The best order of 5 unequal ions in a linear harmonic trap

5 classical particles move on the x axis: 3 of kind A (charge q = 2, trap energy 0.5x²), 1 of kind B (charge q = 3, trap energy 0.5x²) and 1 of kind C (charge q = 4, trap energy 0.5x²). A pair at distance r adds qq′/r. Find the order in the ground state, and enclose its energy E₀.

Bounds, including the cost of other orders, are rounded outwards (lower ones down, upper ones up), and the closest rival's energy down and its slack up. Percentages come from the printed bounds.

Clusters first. Write each trap energy as kx²/2. The k total 5, so Lagrange's identity bounds the trap energy below by Σ_pairs kk′r²/10, and each pair can be minimized alone.
pair | number | energy | best r | minimum
AA | 3 | (1/10)r² + 4/r | 2.714 | 2.2104
AB | 3 | (1/10)r² + 6/r | 3.107 | 2.8965
AC | 3 | (1/10)r² + 8/r | 3.42 | 3.5088
BC | 1 | (1/10)r² + 12/r | 3.915 | 4.5979
So E₀ ≥ 30.44. The sum of a triple's three such pair energies has the minimum (certified as below) AAA 7.399 (×1), AAB 8.775 (×3), AAC 10.003 (×3), BAC 11.722 (×3). Each pair lies in 3 triples, and dividing the total by 3 gives E₀ ≥ 32.96. The 5 clusters of 4, divided by 3, give 34.82.

In a fixed order each pair energy is convex in x′ − x, so it lies above its tangent at trial positions, a constant force qq′/r². The particles then decouple. With G the net force on one from the others, minimizing kx²/2 − Gx gives E ≥ E_trial − Σ (kx − G)²/(2k) for that whole order. Take BAAAC at −3.1, −1.4, −0.1, 1.3, 3.3. For each later particle, a row gives the distance, the pair energy and the force on that particle.
B₁ | 1.7, 3.529, 2.076 | 3, 2, 0.667 | 4.4, 1.364, 0.31 | 6.4, 1.875, 0.293
A₂ | 1.3, 3.077, 2.367 | 2.7, 1.481, 0.549 | 4.7, 1.702, 0.362
A₃ | 1.4, 2.857, 2.041 | 3.4, 2.353, 0.692
A₄ | 2, 4, 2
particle | G | kx | slack
B₁ | −3.346 | −3.1 | 0.030
A₂ | −1.202 | −1.4 | 0.020
A₃ | 0.301 | −0.1 | 0.080
A₄ | 0.9 | 1.3 | 0.080
C₅ | 3.347 | 3.3 | 0.0011
The rows' pair energies sum to 8.768 + 6.26 + 5.21 + 4, and the trap adds 12.080. The minimum for BAAAC is therefore in [36.10, 36.32].

trial for BAAAC | lower | upper | gap/E₀
equal spacing 1.6 from −3.2, matched to the equilibrium | 31.4 | 37.0 | 15%
equilibrium rounded to 0.1 | 36.10 | 36.32 | 0.61%
equilibrium rounded to 0.01 | 36.29362 | 36.29396 | 0.00094%
equilibrium rounded to 0.001 | 36.293871 | 36.293888 | 4.7×10⁻⁵%
Measured from the final upper bound, the cluster bounds leave 16%, 9.2% and 4.1%.

The closest rival, ABAAC, taken at −3.1, −1.5, 0, 1.3, 3.3, has the unbalanced forces −0.062, −0.109, −0.019, 0.039, 0.151, so it can't go below its energy less its slack, 37.563 − 0.021 = 37.542. Certifying all 10 orders (up to reflection) at their equilibria, in interval arithmetic, took 0.02 s.
rank | order | spacings | E, at least
1 | BAAAC | 1.77, 1.31, 1.32, 2.04 | 36.293886
2 | ABAAC | 1.61, 1.52, 1.32, 2.03 | 37.55
3 | AAABC | 1.44, 1.29, 1.52, 2.23 | 37.76
4 | AABAC | 1.44, 1.47, 1.50, 2.03 | 37.98
5 | ACAAB | 1.74, 1.70, 1.31, 1.77 | 38.69
6 | AAACB | 1.44, 1.29, 1.69, 2.10 | 38.92
7 | AACAB | 1.43, 1.62, 1.65, 1.76 | 39.45
8 | ABACA | 1.59, 1.52, 1.70, 1.73 | 40.01
9 | AABCA | 1.43, 1.46, 1.91, 1.72 | 40.52
10 | AACBA | 1.43, 1.61, 1.88, 1.58 | 40.85
The first equilibrium's energy is at most 36.293887. So 36.293886 ≤ E₀ ≤ 36.293887, and the ground state is BAAAC. Any inequivalent order costs at least 1.2 more, about 3.3% of E₀.